Finite-size gap criteria for a qutrit chain with a matrix-product ground state

On an infinite chain with the states |0⟩, |1⟩, |2⟩, Ω has amplitudes ⋯A(s₁)A(s₂)⋯, where
A(0) = [[1,1], [−1,−1]]
A(1) = [[1,−1], [0,1]]
A(2) = [[0,0], [1,1]]
In H = Σhᵢ, each h projects 2 adjacent sites on the kernel of their density matrix in Ω. Bound the bulk gap Δ.

All bounds are rounded outwards (lower ones down, upper ones up). The percentage width comes from the printed bounds, as does the percentage after “at least”, which is rounded down.

The entries of A(s₁)A(s₂) give the 2-site states that occur in Ω:
(1,1): |01⟩ + |02⟩ + 2|10⟩ + |11⟩ − |12⟩
(1,2): |02⟩ + 2|10⟩ − 2|11⟩ − |12⟩
(2,1): −|01⟩ − |02⟩ − |10⟩ + |12⟩ + |21⟩ + |22⟩
(2,2): −|02⟩ − |10⟩ + |11⟩ + |12⟩ + |22⟩
They span 4 of 9 dimensions. Products of length 2 span all 2×2 matrices and 3 sites have exactly 4 zero-energy states. So on any longer stretch those differ only by their end indices, and Ω is the infinite chain's only one. The range of h is the orthogonal complement, spanned by these orthogonal vectors (squared norms in brackets):
φ₁ = |00⟩ (1)
φ₂ = |20⟩ (1)
φ₃ = |02⟩ + |12⟩ (2); φ₄ = |02⟩ − |10⟩ − |12⟩ + |22⟩ (4); φ₅ = 12|01⟩ − |02⟩ − 3|10⟩ − 4|11⟩ + |12⟩ + 8|21⟩ − |22⟩ (236)

H² is H plus anticommutators, and only those of overlapping terms can be negative. Projectors obey {h₁,h₂} ≥ −c(h₁ + h₂), where c² is the largest eigenvalue x < 1 of h₁h₂. Its distinct blocks with such an x above 0:
On the 25 states connected to |001⟩ h₁ and h₂ have ranks 13 and 13; x = 0.826
So c ≤ 0.909: H² ≥ (1 − 2c)H has coefficient −0.818 and fails.

Finite-size criteria. Let εₘ be the least nonzero level of m consecutive terms. Here ε₅ ≥ 0.0900, so for weights wⱼ the translates of (Σwⱼhⱼ)² sum to at least ε₅(Σwⱼ)²H/5, by Cauchy–Schwarz. That sum counts the products of terms n apart with weight qₙ = Σwⱼwⱼ₊ₙ. Compared with q₁H², it lacks only products of commuting terms, which are ≥ 0, and h² = h bounds its excess.
Knabe's flat weights: w = (1, 1, 1, 1, 1), q = (5, 4, 3, 2, 1), so 4H² + H ≥ (5²/5)·0.0900H, which is empty unless ε₅ > 1/5.
Gosset and Mozgunov's j(m + 1 − j): w = (5, 8, 9, 8, 5), q = (259, 224, 154, 80, 25), so 224H² + 35H ≥ (35²/5)·0.0900H, which is empty unless ε₅ > 1/7.

The transfer map E(X) = ΣA(s)XA(s)ᵀ is [[2,0,0,2], [−1,0,−1,−2], [−1,−1,0,−2], [2,2,2,3]] on X₁₁,X₁₂,X₂₁,X₂₂. From (x − 1)(x − 3)(x² − x + 2) = 0 its top eigenvalue is λ = 3, with left eigenvector L = [[2,1], [1,2]] and right R = [[2,−1], [−1,1]]. The next in modulus is 1.414e^(±0.38πi), so the correlation length is 1.33.

Upper bound. Superpose, with phases zˣ = e^(ikx), the states in which site x has B in place of A, where B(0) = 0, B(1) = 4e₁₁ + 3e₁₂ − 2e₂₂, B(2) = 2e₂₁ + 2e₂₂ in matrix units eᵢⱼ. A term of H feels only the copies with B under it, and each φ with N ≠ 0 contributes:
φ | N = ⟨φ|BA + zAB⟩ | tr(N†LNR)/‖φ‖²
φ₃ | 3e₁₁ + 3e₁₂ − 2e₂₁ − 2e₂₂ | 7
φ₄ | (−4+4z)e₁₁ + (−4+4z)e₁₂ + (2−2z)e₂₁ + (2−2z)e₂₂ | 12 − 12 cos k
φ₅ | (−16+28z)e₁₁ + (4−12z)e₁₂ + (6−14z)e₂₁ + (−2+6z)e₂₂ | 1144/59 − (936/59) cos k
The sum 2265/59 − (1644/59) cos k, over λ²tr(LR) = 36, is the energy per site: 481/708 at k = π/3. Less their component 5/4 along Ω, copies 0,1,2,3 sites apart overlap by 47/16, 31/144, −491/432, −713/1296, and the Fourier sum of all overlaps is the squared norm per site, 4993/903. So Δ ≤ 0.123. The single mode Σₓe^(ikx)(Oₓ − ⟨O⟩)Ω with O = |1⟩⟨0| and k = 0 gives 0.181. Optimizing B on 1, 2, 3, 4, 5 sites (8, 24, 72, 216, 648 parameters, 4 s) gives Δ ≤ 0.0954, 0.0894, 0.0877, 0.0873, 0.0872 at k = 17π/48, 3π/8, 3π/8, 3π/8, 3π/8.

The lower bounds from each length follow, but no length makes a finite-size criterion positive. A semidefinite program also finds a γ for which H² − γH splits into positive m-term pieces and positive distant products, so Δ ≥ γ.
m | largest matrix | εₘ ≥ | unknowns in the program | γ | seconds
2 | 25 | 0.0912 | 8 | fails (≈ −0.090) | 0.02
3 | 79 | 0.0896 | 233 | 0.0492 | 0.2
4 | 241 | 0.0914 | 2852 | 0.0784 | 10
5 | 727 | 0.0900 | – | not run | 0.5

So 0.0784 ≤ Δ ≤ 0.0872, a width of 10% of the upper bound. The level ε₅ exceeds Δ by at least 3.2%.

Multiplying A(1) by t and rebuilding h gives these brackets, from γ on 3 terms and B on 4 sites:
t | correlation length | Δ
1/3 | 0.625 | 0.346 to 0.353
1/2 | 0.915 | 0.201 to 0.221
1 | 1.33 | 0.0492 to 0.0873
2 | 1.43 | 0 to 0.0251
3 | 1.70 | 0 to 0.00681